Two protons and two neutrons in the 0f7/2 shell with a delta force: bounds on the lowest I = 6, T = 0 level

Two protons and two neutrons occupy one j = 7/2 orbit, a finite basis of 16 states, as in the simplest model of ⁴⁴Ti on a ⁴⁰Ca core. In MeV,
H = −2 n₀ − 0.52 n₁ − 0.48 n₂ − 0.25 n₃ − 0.23 n₄ − 0.23 n₅ − 0.12 n₆ − 0.41 n₇,
where n_J counts the pairs of angular momentum J = 0, …, 7 (isospin 1 for even J, 0 for odd). The pair energies are those of an attractive contact force whose spin-triplet strength is 0.5 times its singlet strength, scaled and rounded. Bound E, the lowest of the five levels with total spin I = 6 and isospin T = 0.

Bounds are rounded outwards (lower ones down, upper ones up), and the certificate's collected terms down. Gaps and percentages come from the printed numbers.

⟨H⟩ depends only on the mean n_J ≥ 0, so minimizing it under any conditions that every state obeys bounds E from below. There are 4·3/2 = 6 pairs, so E ≥ 6·(−2) = −12. Written as a sum over pairs, T² fixes Y = n₀ + n₂ + n₄ + n₆ at T(T + 1)/2 + 3·4·2/8 = 3. Likewise I² fixes X = 2 n₁ + 6 n₂ + 12 n₃ + 20 n₄ + 30 n₅ + 42 n₆ + 56 n₇ at I(I + 1) + 4·2·j(j + 1) = 42 + 126 = 168. These sum rules give −7.23, at n₀ = 3 and n₇ = 3.

The square of the rank-k multipole operator (k = 2, …, 7) can't be negative. Recoupled into pairs, it is G_k = 4 + 2 Σ R_k(J) n_J ≥ 0, with R_k(J) = −8(−1)^J{7/2 7/2 J; 7/2 7/2 k} (a 6j symbol). The isovector one (k ≥ 1) is G′_k = 12 + 2 (Σ_(J even) − 3 Σ_(J odd)) R_k(J) n_J ≥ 0. The SO(5) quasi-spin Casimir gives n₀ = [(4 − v)(18 − v)/4 + t(t + 1)]/8 at seniority v and reduced isospin t. State counting allows (v, t) = (2, 1) and (4, 0), with n₀ = 5/4 and 0, so n₀ ≤ 5/4.

Of these 14 inequalities the minimum violates five. Each step imposes the violated one that raises the bound most. Only the closest runners-up are named.
1. Imposing n₀ ≤ 5/4 gives E ≥ −4.60, at n₀ = 5/4, n₁ = 7/36, n₂ = 7/4 and n₇ = 101/36. In its place, G′₁ (which was −8.0) would give −5.89, G₇ (which was −2.0) would give −6.12 and G₅ (which was −1.9) would give −6.31.
2. G′₁ = 12 − (126 n₀ − 354 n₁ + 102 n₂ − 234 n₃ + 46 n₄ − 18 n₅ − 42 n₆ + 294 n₇)/63 is −16/3 there. Imposing G′₁ ≥ 0 gives E ≥ −4.43, at n₀ = 5/4, n₁ = 7/12, n₂ = 7/6, n₆ = 7/12 and n₇ = 29/12.
Now all 14 hold. For a certificate, subtract the conditions with rounded multipliers, collect terms, and give all 6 pairs the lowest coefficient:
H ≥ H − 1.46 (5/4 − n₀) − 0.0314 G′₁ − 0.235 (Y − 3) − 0.00801 (X − 168)
≥ −0.152 − 0.713 n₀ − 0.713 n₁ − 0.713 n₂ − 0.463 n₃ − 0.603 n₄ − 0.480 n₅ − 0.713 n₆ − 0.713 n₇
≥ −0.152 − 6·0.713 ≥ −4.43.
Leaving out one group at a time, the linear program falls to −5.55 without seniority and to −4.60 without the G′_k, and can spare the even-rank G_k or the odd-rank G_k.

Trial states in this sector bound E from above. One of greatest G₂, with n_J ≈ 0.77, 0.51, 0.67, 0.73, 0.21, 0.21, 1.35, 1.56, gives E ≤ −3.20. The best I = 6, T = 0 vector in 30 determinants (10 ms), with n_J ≈ 1.23, 0.23, 0.16, 0.70, 0.18, 0.83, 1.43, 1.24, gives E ≤ −3.74. The best vector's excess of 0.69 MeV over −4.43 comes from the certificate's terms (multiplier times value in the unrounded state), led by 0.0314·8.40 for G′₁ (38%), 0.233·0.829 for n₅ (28%), 0.25·0.701 for n₃ (25%), 1.46·0.0209 for (5/4 − n₀) (4%) and 0.11·0.181 for n₄ (3%). The other 2% is rounding.

For O of the form a†a†a† (T1) or a†a†a (T2), the three-body terms of O†O + OO† ≥ 0 cancel, which leaves 37 matrix conditions on the n_J, of size ≤ 8. Step 2 violates five, above all T2 at rank 5/2 and isospin 3/2. That one implies 16 n₀ + 119 n₁ + 19 n₂ + 109 n₃ + 29 n₄ + 58 n₅ + 62 n₆ − 83 n₇ ≥ 0, where step 2 has −53, and this cut alone gives −4.34. With all 37, a minimum (uncertified) has n_J ≈ 1.25, 0.63, 0.88, 0.16, 0.00, 0.04, 0.87, 2.17.
conditions | E ≥ | gap | time
sum rules | −7.23 | 186% | <1 ms
linear program | −4.43 | 37% | 1 ms
+ T1 | −4.43 | 37% | 30 ms
+ T2 | −4.30 | 30% | 60 ms
Gaps to the upper bound are shares of the 1.88 MeV of binding below −1.86, the mean energy of all T = 0 states. So −4.30 ≤ E ≤ −3.74 MeV, with the lower bound from the T2 row, whose own certificate isn't printed.

Nearby spins have these numbers of levels, two lower bounds and upper bound.
I | levels | linear program | + T1, T2 | E ≤
2 | 4 | −4.67 | −4.62 | −4.39
3 | 2 | −2.77 | −2.66 | −2.01
4 | 5 | −4.61 | −4.50 | −3.95
5 | 2 | −2.70 | −2.53 | −1.98
6 | 5 | −4.43 | −4.30 | −3.74
7 | 2 | −2.49 | −2.34 | −1.91
8 | 3 | −2.36 | −2.21 | −1.91
9 | 1 | −2.22 | −2.07 | −1.49
A further trial vector, of unrestricted spin, puts the lowest T = 0 level at or below −5.73. Run on all 11 possible spins, listed or not, the linear program proves that it has I = 0, the least bound among the rest being −4.67 at I = 2.